Local energies of the spin-3/2 XXZ chain

Each site n ∈ ℤ has a spin Sₙ of length 3/2 (ħ = 1), and

H = Σₙ [SˣₙSˣₙ₊₁ + SʸₙSʸₙ₊₁ − 0.5 SᶻₙSᶻₙ₊₁].

Bound the ground-state energy per site, e, by Barta's inequality with Jastrow functions.

Bounds are rounded outwards (lower ones down, upper ones and ⟨H⟩ up). Gaps come from the printed bounds.

Turning S₁, S₃, … by π about z leaves no positive off-diagonal element. The ground state is then nonnegative, so for any ψ > 0, e is an average of the local energy Hψ/ψ per site over configurations, and at least its minimum. For spins of length s and z component m, put ψ = φ Π √binomial(2s, s + m). A step from m to m ± 1 then contributes s ∓ m in place of a square root. Single and double arrows are m = ±½ and ±3/2.

For φ = 1 the local energy is −1.125 on the repeated pattern ⇑, −2.125 on ↑, −1.875 on ⇑↑, −2.625 on ⇑↓, −3.375 on ⇑⇓ and −59/24 on ⇑↓↓, and a search of all patterns finds nothing lower than −3.375.

For φ = Πₙ u^((Sᶻₙ)²), lowering Sᶻₙ and raising Sᶻₙ₊₁ multiplies φ by u^(−2Sᶻₙ + 2Sᶻₙ₊₁ + 2) (with the values before the move).

pattern | local energy | at u = 16/15
⇑ | −1.125 | −1.1250
↑ | −0.125 − 2u² | −2.4006
⇑↑ | −1.875 | −1.8750
⇑↓ | 0.375 − 3u⁻² | −2.2617
⇑⇓ | 1.125 − 4.5u⁻⁴ | −2.3511
↑↓ | −1.875 − 0.5u⁴ | −2.5223
↑↑↓ | −31/24 − (2/3)u² − (1/3)u⁴ | −2.4817

Each piece of the local energy depends on at most two consecutive spins, so a configuration is a path through overlapping words, and the lowest is a cycle. The table shows a few, including the lowest from a search of them all, the pattern ↑↓, so e ≥ −2.5223.

A matrix-product state of bond dimension 32 gives e ≤ −2.309. Each row below optimizes one factor for every product of z components of its type and of even degree. The factors printed above were simplified, so a row of the same type can do better. A gap is the distance to −2.309 as a fraction of |e| ≈ 2.309.

products | factors | e ≥ | gap | some lowest patterns | ⟨H⟩ in ψ | time
one site | 1 | −2.497 | 8.1% | ⇑⇓, ↑↓ | −2.236 | 0.01 s
pairs, distance ≤ 1 | 2 | −2.385 | 3.3% | ↑↑↓↓, ⇑⇓↑⇑⇓↓, ⇑⇓↑↑↓↓ | −2.268 | 0.01 s
pairs, distance ≤ 2 | 3 | −2.368 | 2.6% | ⇑⇓, ⇑⇑⇓⇓, ↑↑↓↓ | −2.279 | 0.02 s
pairs, distance ≤ 3 | 4 | −2.346 | 1.6% | ⇑⇓, ↑↑↓↓, ↑↑↑↓↓↓ | not computed | 0.4 s
degree ≤ 4, distance ≤ 2 | 12 | −2.361 | 2.3% | ⇑⇓, ↑↓, ⇑⇑⇓⇓ | −2.282 | 0.7 s
degree ≤ 4, distance ≤ 3 | 23 | −2.340 | 1.3% | ↑↓, ↑↑↑↓↓↓, ↑↑↓↑↓↓ | not computed | 7 s

So local energies and that state give −2.340 ≤ e ≤ −2.309. The lower bound comes from the optimized factors of the row “degree ≤ 4, distance ≤ 3”, by a separate certificate that is not printed. For comparison, locally translation-invariant density matrices on four spins give e ≥ −2.361 (0.2 s), a gap of 0.052, which is 1.7 times wider than the 0.031 of local energies.